Temple and Lehmann bounds for the smeared Cornell potential for bottom–charm mesons in the s wave

In the continuum in three dimensions, H = −0.4∇² + V(r), in GeV and GeV⁻¹, for a reduced mass of 1.25, with V(r) = −0.6 erf(2r)/r + 0.18r. Bound the lowest level E with ℓ = 0, using N-term polynomials in r times r e^(−0.9r) or in r² times r e^(−0.3r²) as reduced radial functions. Errors are relative to the kinetic energy.

Bounds are rounded outwards (lower ones down, upper ones up), and Temple's parameter ρ is rounded down. Errors and the gap come from the printed numbers.

Temple's bound, E ≥ ⟨H⟩ − σ²/(ρ − ⟨H⟩) with σ² = ⟨H²⟩ − ⟨H⟩², follows from (H − E)(H − ρ) ≥ 0. It needs a ρ above ⟨H⟩ and no higher than the rest of this sector's spectrum. Interval arithmetic shows V ≥ 0.7997 − 0.0086016/sinh²(0.4r) − 1.5712256 sech²(0.4r). That Pöschl–Teller potential, a constant plus 0.4[α²s(s − 1)/sinh²(αr) − α²b(b + 1) sech²(αr)] with α = 0.4, s = 0.84 and b = 4.48, adds 0.4[−α²(b − s − 2n)²] to that constant for n nodes. It therefore has its second level at 0.7997 + 0.4[−(0.4·1.64)²] ≈ 0.6276, so take ρ = 0.62. For reference, node counting gives 0.11743467 < E < 0.11743468, with a kinetic energy near 0.344. The tables give the N-term Ritz upper bound, that state's variance and Temple bound, and Lehmann's lower bound. Brackets give errors from the middle of the node count's interval.

For u = r e^(−0.9r), Hu/u = 0.72/r − 0.324 + 0.18r − 0.6 erf(2r)/r. ⟨1/r⟩ = 0.9, ⟨r⟩ = 5/3 ≈ 1.666667 and ⟨erf(2r)/r⟩ ≈ 0.8009193, so ⟨H⟩ ≈ 0.143448. The square is 0.5184/r² − 0.46656/r + 0.364176 − 0.11664r + 0.0324r² − 0.864 erf(2r)/r² + 0.36 erf²(2r)/r² + 0.3888 erf(2r)/r − 0.216 erf(2r), so ⟨H²⟩ ≈ 0.8398 − 0.4199 + 0.3642 − 0.1944 + 0.1200 − 0.8989 + 0.3042 + 0.3114 − 0.2095 ≈ 0.2169 and σ² ≈ 0.1963. Temple subtracts 0.1963/0.4766 ≈ 0.4119.
With u normalized and ru added, the matrices of 1, H and H² are S ≈ [[1, 1.66667], [1.66667, 3.7037]], H ≈ [[0.143448, 0.264777], [0.264777, 1.25939]] and G ≈ [[0.216881, −0.136457], [−0.136457, 1.01904]]. From the unrounded entries, Ritz's equation is λ² − 0.980736λ + 0.119394 ≈ 0. Lehmann's bound, the best Temple bound in the span, is the root below ρ of det(G − ρH − λ(H − ρS)), here λ² − 7.33668λ + 0.620409 ≈ 0.
N | Ritz | its σ² | its Temple bound | Lehmann
1 | 0.144 (7.7%) | 0.1963 | −0.269 (112%) | −0.269 (112%)
2 | 0.143 (7.4%) | 0.239 | −0.359 (138%) | 0.085 (9.4%)
3 | 0.12518 (2.3%) | 0.06192 | 0.00004 (34%) | 0.1077 (2.8%)
4 | 0.11831 (0.25%) | 0.00673 | 0.104 (3.9%) | 0.1147 (0.79%)
6 | 0.1174435 (0.0026%) | 0.000199 | 0.11704 (0.11%) | 0.11707 (0.11%)
8 | 0.1174416 (0.0020%) | 0.000277 | 0.11689 (0.16%) | 0.11708 (0.10%)
At N = 8 (2.6 s), the Ritz state's innermost 1% of probability carries 84% of σ², and its outermost 1% carries 1%. The node count's ρ = 0.695 would take Lehmann's bound to 0.11713 (0.089%).

For u = r e^(−0.3r²), Hu/u = 0.72 + 0.18r − 0.144r² − 0.6 erf(2r)/r. ⟨r⟩ = 2√15/(3√π) ≈ 1.45673, ⟨r²⟩ = 5/2 = 2.5 and ⟨erf(2r)/r⟩ ≈ 0.815045, so ⟨H⟩ ≈ 0.133184. The square is 0.5184 + 0.2592r − 0.17496r² − 0.05184r³ + 0.020736r⁴ + 0.36 erf²(2r)/r² − 0.864 erf(2r)/r − 0.216 erf(2r) + 0.1728r erf(2r), so ⟨H²⟩ ≈ 0.518400 + 0.377585 − 0.437400 − 0.251723 + 0.216000 + 0.289959 − 0.704199 − 0.211500 + 0.250042 ≈ 0.047164 and σ² ≈ 0.029426. Temple subtracts 0.029426/0.48682 ≈ 0.06045.
Adding r²u gives S ≈ [[1, 2.5], [2.5, 10.4167]], H ≈ [[0.133184, 0.305838], [0.305838, 4.20886]] and G ≈ [[0.0471637, 0.103813], [0.103813, 3.5436]]. From the unrounded entries, Ritz's equation is λ² − 0.976081λ + 0.112084 ≈ 0. Lehmann's is λ² − 1.29973λ + 0.0892994 ≈ 0.
N | Ritz | its σ² | its Temple bound | Lehmann
1 | 0.1332 (4.6%) | 0.0294 | 0.072 (13%) | 0.072 (13%)
2 | 0.133 (4.5%) | 0.0295 | 0.072 (13%) | 0.072 (13%)
3 | 0.1200 (0.75%) | 0.0104 | 0.099 (5.4%) | 0.101 (4.8%)
4 | 0.1195 (0.60%) | 0.00878 | 0.101 (4.8%) | 0.103 (4.2%)
6 | 0.11796 (0.15%) | 0.00346 | 0.1110 (1.9%) | 0.1115 (1.7%)
8 | 0.11762 (0.054%) | 0.00155 | 0.1145 (0.85%) | 0.1147 (0.79%)
At N = 8 (2.6 s), the Ritz state's innermost 1% of probability carries 23% of σ², and its outermost 1% carries 7%.

With ρ = 0.62, the tables give at best 0.11708 ≤ E ≤ 0.1174416, a gap of 0.11%.